Quantum Max Cut on a graph with 7 vertices and 9 edges

On 7 qubits, hᵢⱼ = (1 − SWAPᵢⱼ)/2 projects on a singlet. Bound the top eigenvalue λ of Σ hᵢⱼ over the 9 edges 1–2, 1–4, 2–3, 3–4, 4–5, 4–6, 5–6, 5–7, 6–7.

Bounds are rounded outwards (lower ones down, upper ones up). Percentages come from the printed bounds, and the share of λ that the matching achieves is rounded down.

Any state's score bounds λ from below. A maximum cut, {1,3,5,6} | {2,4,7}, misses 5–6, and scores 8/2 as a product state. Singlets on the matching 2–3, 4–6, 5–7 leave 1/4 on the other edges, and score 3 + 6/4 = 4.5.

From above, a star of d edges has Σh ≤ (d+1)/2, so the positive parts of 2⟨h⟩ − 1 form a fractional matching. Its dual, yᵢ + yⱼ ≥ 1 with y = 1/2 on every vertex, gives λ ≤ (9 + 3.5)/2 = 6.25.

Squares of Hermitian operators are nonnegative, and expand by h² = h and {hᵢⱼ, hᵢₖ} = (hᵢⱼ + hᵢₖ − hⱼₖ)/2.
  (3 − 2(h₁₂ + h₂₃))² = 9 − 6(h₁₂ + h₂₃) − 2h₁₃, weight 5
  (5 − 2(h₁₄ + h₃₄ + h₄₅ + h₄₆))² = 25 − 10(h₁₄ + h₃₄ + h₄₅ + h₄₆) − 2(h₁₃ + h₁₅ + h₁₆ + h₃₅ + h₃₆ + h₅₆), weight 3
  (3 − 2(h₅₆ + h₅₇ + h₆₇))² = 9 − 6(h₅₆ + h₅₇ + h₆₇), weight 5
The weighted sum is ≥ 0, with constant 5×9 + 3×25 + 5×9 = 165. Dropping non-edges, each coefficient of −h should reach 30:
  1–2, 2–3: 5×6 = 30
  1–4, 3–4: 3×10 = 30
  4–5, 4–6: 3×10 = 30
  5–6: 3×2 + 5×6 = 36
  5–7, 6–7: 5×6 = 30
So λ ≤ 165/30 = 5.5.

Diagonalization certifies 5.38150 ≤ λ ≤ 5.38151. Measured from the lower end, the stars are 16% off and these squares 2.2%. At level k of a hierarchy, a semidefinite program finds the best sum of squares of degree-k polynomials in Paulis or swaps:
  Pauli level 1 (12 moments): λ ≤ 7.5001, 39% off
  swap level 1 (53 moments): λ ≤ 5.3969, 0.29% off
  Pauli level 2 (53 moments): λ ≤ 5.3830, 0.028% off
  swap level 2 (89 moments, 0.4 s): λ ≤ 5.38151, <0.001% off

Uncertified ⟨h⟩ at swap level 1 (in brackets, the top eigenstate), for one edge of each symmetry class: 0.74 (0.74) on 1–2, 0.61 (0.60) on 1–4, 0.60 (0.60) on 4–5, 0.02 (0.00) on 5–6, 0.74 (0.74) on 5–7.

Total spin 7/2 scores 0. For each lower total spin S, the top eigenvalue, and its bound from swap level 1 with ⟨hS²⟩ = S(S+1)⟨h⟩ imposed:
  S = 5/2, irrep [6,1], dimension 7 − 1 = 6: x/2 ≈ 2.707, where x² − 8x + 14 = 0; bound 2.708
  S = 3/2, irrep [5,2], dimension 21 − 7 = 14: x/2 ≈ 4.240, where x³ − 14x² + 52x − 44 = 0; bound 4.346
  S = 1/2, irrep [4,3], dimension 35 − 21 = 14: x/2 ≈ 5.382, where x³ − 20x² + 118x − 200 = 0; bound 5.392
Only S = 1/2 has a bound reaching λ.

By the printed squares alone, the matching achieves 4.5/5.5 ≥ 81.8% of λ.